The Hartree–Fock weight in H₃CMg⁺, from energy moments

H₃CMg⁺ has C–Mg in that order along the threefold axis z, and one H in the yz plane. It has C–H = 1.10 Å, C–Mg = 2.10 Å and ∠HCMg = 106°. Ĥ is the Coulomb Hamiltonian of 6 electrons (14 more are frozen) in 10 orbitals: 2e⁴ 6a₁² of Hartree–Fock (RHF) in cc-pVDZ, and the 7 virtual combinations closest to the ANO-RCC-MB space. Its rounded integrals define a finite-basis problem, not the continuum one. Energies are in mEh, with totals counted from E(RHF) = −238.954 Eh. The Fock levels are 2e −724 (57% on C), 6a₁ −549 (57% on C), 7a₁ −215 (85% on Mg), 3e −117 (99% on Mg), 8a₁ 77 (65% on Mg), 9a₁ 465 (53% on H) and 4e 471 (57% on H). Percentages are uncertified weights of orbitals on sets of like atoms and, below, of vectors in excitations i → a of the RHF determinant (only the largest are listed).

ψ is the lowest of 2528 ¹A′ states (in Cs), with energy E₀. Bound w = |⟨Φ|ψ⟩|², for the RHF determinant Φ, from its Lanczos coefficients a_k (diagonal) and b_k, which encode its energy moments, and a sharp floor under the second level. Bounds are rounded outwards. Widths are taken from the printed bounds; other table entries, intermediate steps and diagnostics use unrounded values.

As exceptions, (V/D)², the share of the variance and the share of the slack come from the printed numbers.

The second ¹A′ level (81% 6a₁ → 7a₁), rounded down, is β = 94. A verified Cholesky factorization of Ĥ − β plus a rank-one term proves that only ψ lies below it (this step needs the whole matrix, and is not timed below). So w is Φ's whole weight below 94. These are the heaviest excitations in ψ, each with the norm V and mean energy D of its part of ĤΦ, and the first-order weight (V/D)² (all uncertified):
excitation | coupling V | energy D | (V/D)² | weight in ψ
6a₁² → 7a₁² | 55 | 474 | 0.013 | 0.022
6a₁² → 7a₁ 8a₁ | 48 | 577 | 0.0069 | 0.011
2e² → 4e² | 185 | 1682 | 0.012 | 0.010
6a₁ → 7a₁ | 0 | – | 0 | 0.0069
6a₁² → 8a₁² | 48 | 728 | 0.0043 | 0.0028

Their V² make up 53% of the variance, b₁² = 280.33². With a₁ = 0, Cantelli's inequality gives w ≥ 94²/(94² + 280.33²) ≈ 0.101. Next, a₂ = 1548.13, so the Ritz values are 774.065 ∓ √(774.065² + 280.33²) = −49.20 and 1597.33. As E₀ is below the first, averaging (Ĥ − 1597.33)² in Φ gives w ≤ (280.33² + 1597.33²)/1646.53² ≈ 0.971 (Gauss). For the other side, the pivots of the Lanczos matrix minus β start from d₁ = −94, with d₂ = 1548.13 − 94 + 280.33²/94 = 2290.1. Closing the chain with a* = β + b₂²/d₂ = 94 + 539.60²/2290.1 = 221.1 makes β an eigenvalue, with the levels −103.9, 94 and 1779.2 (Gauss–Radau) and the lowest eigenvector (1, −0.3707, 0.6153). No spectrum with these moments has less weight below β (Chebyshev–Markov–Stieltjes), so w ≥ 1/(1 + 0.3707² + 0.6153²) ≈ 0.659.

Repeating this for 10 steps (71 ms to find a_k and b_k), the lowest levels also enclose E₀ (Lehmann, Ritz). The last column uses the uncertified w = 0.92907:
k | a_k | b_k | d_k | a* | E₀ ≥ | E₀ ≤ | w ≥ | w ≤ | width/(1 − w)
1 | 0 | 280 | −94 | −742 | −836.0 | 0 | 0.101 | 1 | 13
2 | 1548 | 540 | 2290 | 221 | −104.0 | −49.1 | 0.659 | 0.971 | 4.4
3 | 1801 | 1191 | 1580 | 992 | −72.6 | −54.3 | 0.821 | 0.961 | 2.0
4 | 2194 | 963 | 1202 | 866 | −64.5 | −57.4 | 0.882 | 0.951 | 0.97
5 | 2415 | 1323 | 1549 | 1225 | −61.7 | −58.5 | 0.908 | 0.945 | 0.52
6 | 2689 | 1266 | 1464 | 1188 | −60.6 | −59.1 | 0.920 | 0.941 | 0.30
7 | 2344 | 1233 | 1156 | 1410 | −60.21 | −59.45 | 0.925 | 0.938 | 0.18
8 | 2549 | 1277 | 1139 | 1526 | −60.07 | −59.67 | 0.9277 | 0.9345 | 0.096
9 | 2626 | 1420 | 1100 | 1927 | −60.02 | −59.80 | 0.9285 | 0.9325 | 0.056
10 | 3166 | 1755 | 1239 | 2581 | −60.00 | −59.88 | 0.9288 | 0.9312 | 0.034

At k = 3, 77% of the slack is in the lower bound, whose spectrum puts 0.15 at 94. The true second level has 0.018, and the heaviest excited levels have 0.018 at 94 (81% 6a₁ → 7a₁), 0.0056 at 296 (44% 6a₁ → 8a₁) and 0.0092 at 381 (37% 6a₁ → 8a₁), uncertified. Lowering β to 17 or −29 would leave w ≥ 0.569 or 0.137. Knowing E₀ = −59.98 would give Eckart's w ≥ 94/153.98 ≈ 0.610, and Gordon's w ≤ 1/(1 + (59.98/280.33)²) ≈ 0.957, and then [0.890, 0.944] at k = 2, [0.913, 0.937] at k = 3 and [0.9239, 0.9338] at k = 4.

Varying C–H, with new orbitals each time:
C–H | b₁ | a₂ | b₂ | β | w ≥ (Cantelli) | w at k = 2 | w later | heaviest excitation
1.00 Å | 276 | 1715 | 597 | 102 | 0.120 | [0.676, 0.976] | [0.9328, 0.9374] at k = 9 | 2.2% 6a₁² → 7a₁²
1.10 Å | 280 | 1548 | 540 | 94 | 0.101 | [0.659, 0.971] | [0.9285, 0.9325] at k = 9 | 2.2% 6a₁² → 7a₁²
1.30 Å | 289 | 1286 | 489 | 73 | 0.060 | [0.576, 0.957] | [0.9152, 0.9188] at k = 9 | 2.1% 6a₁² → 7a₁²
1.50 Å | 298 | 1087 | 490 | 45 | 0.022 | [0.429, 0.939] | [0.8918, 0.8953] at k = 9 | 2.4% 2e² → 4e²
1.80 Å | 311 | 866 | 526 | −15 | none | [0.151, 0.907] | [0.8161, 0.8201] at k = 9 | 3.7% 2e² → 4e²

So w falls at each step from 1.00 Å to 1.80 Å.